Completing the square for a cosh-type well on the line

(a) A particle on the line has H = −d²/dx² + V with V = cosh⁴x − 8 sech⁶x (ħ²/2m = 1). E₀ is its lowest energy. Bound E₀ from below by factorizing H, and from above by a trial state.
(b) As in (a), with V = cosh⁴x − 12 sech⁶x.
(c) As in (a), with V = cosh⁴x − 20 sech⁶x.

Bounds are rounded outwards (lower ones down, upper ones up). Gaps, and the percentages by which bounds miss, come from the rounded numbers as printed.

(a) The ground state has no node, so work among even states. Put y = sech²x ∈ (0, 1], so that y′ = −2y tanh x, tanh²x = 1 − y and V = 1/y² − 8y³.

For real W(x), integrating ‖ψ′ + Wψ‖² by parts gives H = A†A + U, with A = d/dx + W and U = V + W′ − W². As A†A ≥ 0, E₀ ≥ inf U, and a number lies under U if the difference can be written with no negative term.

With W = a tanh x, U = 1/y² − a² + (a² + a)y − 8y³, and inf U is largest near a = 3.99. For W = (99/25) tanh x,
  W′ = 99y/25 and W² = 9801/625 − 9801y/625
  U = 1/y² − 9801/625 + 12276y/625 − 8y³
  y²(U + 76/25) = 1 − 7901y²/625 + 12276y³/625 − 8y⁵ = (1 − y)[y(y − 1/2)²(16 + 8y) + (9/4)(y − 2/3)² + 271y²/2500] ≥ 0
so E₀ ≥ −76/25 = −3.04.

With W = (a + by²) tanh x, U = 1/y² − a² + (a² + a)y − (2ab + 4b)y² + (2ab + 5b − 8)y³ − b²y⁴ + b²y⁵, and inf U is largest near a = 3.51 and b = 0.660. For W = (7/2 + 2y²/3) tanh x,
  W′ = 7y/2 − 8y²/3 + 10y³/3 and W² = 49/4 − 49y/4 + 14y²/3 − 14y³/3 + 4y⁴/9 − 4y⁵/9
  U = 1/y² − 49/4 + 63y/4 − 22y²/3 − 4y⁴/9 + 4y⁵/9
  y²(U + 17/6) = 1 − 113y²/12 + 63y³/4 − 22y⁴/3 − 4y⁶/9 + 4y⁷/9 = (1 − y)[(y − 3/4)²[y(1 − y)(67/36 + 10y/9 + 4y²/9) + 85y/18 + 2629/1488] + (225/1984)(y − 7/30)²] ≥ 0
so E₀ ≥ −17/6 > −2.834.

Upper bound. The mean energy of any trial state is at least E₀. The state ψ = (sech x)^a has ⟨yⁿ⁺¹⟩/⟨yⁿ⟩ = 2(a + n)/(2a + 2n + 1), and kinetic energy a²/(2a + 1). So ⟨H⟩ = a²/(2a + 1) + (2a − 1)(2a − 3)/(4(a − 1)(a − 2)) − 64a(a + 1)(a + 2)/((2a + 1)(2a + 3)(2a + 5)), which has a minimum near a = 4.25, and a = 17/4 gives E₀ ≤ 289/152 + 55/39 − 23800/3933 < −2.739.

So −2.834 ≤ E₀ ≤ −2.739, a gap of 2.2% of the zero-point energy (4.25). Numerically (uncertified) E₀ ≈ −2.7514. On the same scale the lower bounds −3.040 and −2.834 miss it by 6.8% and 1.9%, and the upper by 0.29%. In the numerical state, and for the last W, ⟨A†A⟩ makes up 22% of E₀ + 17/6 and ⟨U + 17/6⟩ the other 78%.

(b) Put y = sech²x ∈ (0, 1], so that y′ = −2y tanh x, tanh²x = 1 − y and V = 1/y² − 12y³.

With W = a tanh x, U = 1/y² − a² + (a² + a)y − 12y³, and inf U is largest near a = 4.71. For W = (14/3) tanh x,
  W′ = 14y/3 and W² = 196/9 − 196y/9
  U = 1/y² − 196/9 + 238y/9 − 12y³
  y²(U + 19/3) = 1 − 139y²/9 + 238y³/9 − 12y⁵ = (1 − y)[y(y − 1/2)²(24 + 12y) + (25/4)(y − 2/5)² + 11y²/36] ≥ 0
so E₀ ≥ −19/3 > −6.334.

Upper bound. The state ψ = (sech x)^a has ⟨yⁿ⁺¹⟩/⟨yⁿ⟩ = 2(a + n)/(2a + 2n + 1), and kinetic energy a²/(2a + 1). So ⟨H⟩ = a²/(2a + 1) + (2a − 1)(2a − 3)/(4(a − 1)(a − 2)) − 96a(a + 1)(a + 2)/((2a + 1)(2a + 3)(2a + 5)), which has a minimum near a = 4.91, and a = 5 gives E₀ ≤ 25/11 + 21/16 − 1344/143 = −13301/2288 < −5.813.

So −6.334 ≤ E₀ ≤ −5.813, a gap of 10% of the zero-point energy (5.18). Numerically (uncertified) E₀ ≈ −5.8178. On the same scale the lower bound misses it by 10%, and the upper by 0.093%. In the numerical state, ⟨A†A⟩ makes up 1% of E₀ + 19/3 and ⟨U + 19/3⟩ the other 99%.

(c) Put y = sech²x ∈ (0, 1], so that y′ = −2y tanh x, tanh²x = 1 − y and V = 1/y² − 20y³.

With W = ay tanh x, U = 1/y² − 2ay + (3a − a²)y² + (a² − 20)y³, and inf U is largest near a = 6.48. For W = (20y/3) tanh x,
  W′ = 20y² − 40y/3 and W² = 400y²/9 − 400y³/9
  U = 1/y² − 40y/3 − 220y²/9 + 220y³/9
  y²(U + 31682/2475) = 1 + 31682y²/2475 − 40y³/3 − 220y⁴/9 + 220y⁵/9 = (y − 9/10)²(337/495 + 31y/15 + 176y²/9 + 220y³/9) + (2467/5500)(1 − y) ≥ 0
so E₀ ≥ −31682/2475 > −12.801.

Upper bound. The state ψ = (sech x)^a has ⟨yⁿ⁺¹⟩/⟨yⁿ⟩ = 2(a + n)/(2a + 2n + 1), and kinetic energy a²/(2a + 1). So ⟨H⟩ = a²/(2a + 1) + (2a − 1)(2a − 3)/(4(a − 1)(a − 2)) − 160a(a + 1)(a + 2)/((2a + 1)(2a + 3)(2a + 5)), which has a minimum near a = 6.29, and a = 13/2 gives E₀ ≤ 169/56 + 40/33 − 5525/336 = −15047/1232 < −12.213.

So −12.801 ≤ E₀ ≤ −12.213, a gap of 8.7% of the zero-point energy (6.78). Numerically (uncertified) E₀ ≈ −12.2222. On the same scale the lower bound misses it by 8.5%, and the upper by 0.14%. In the numerical state, ⟨A†A⟩ makes up 17% of E₀ + 31682/2475 and ⟨U + 31682/2475⟩ the other 83%.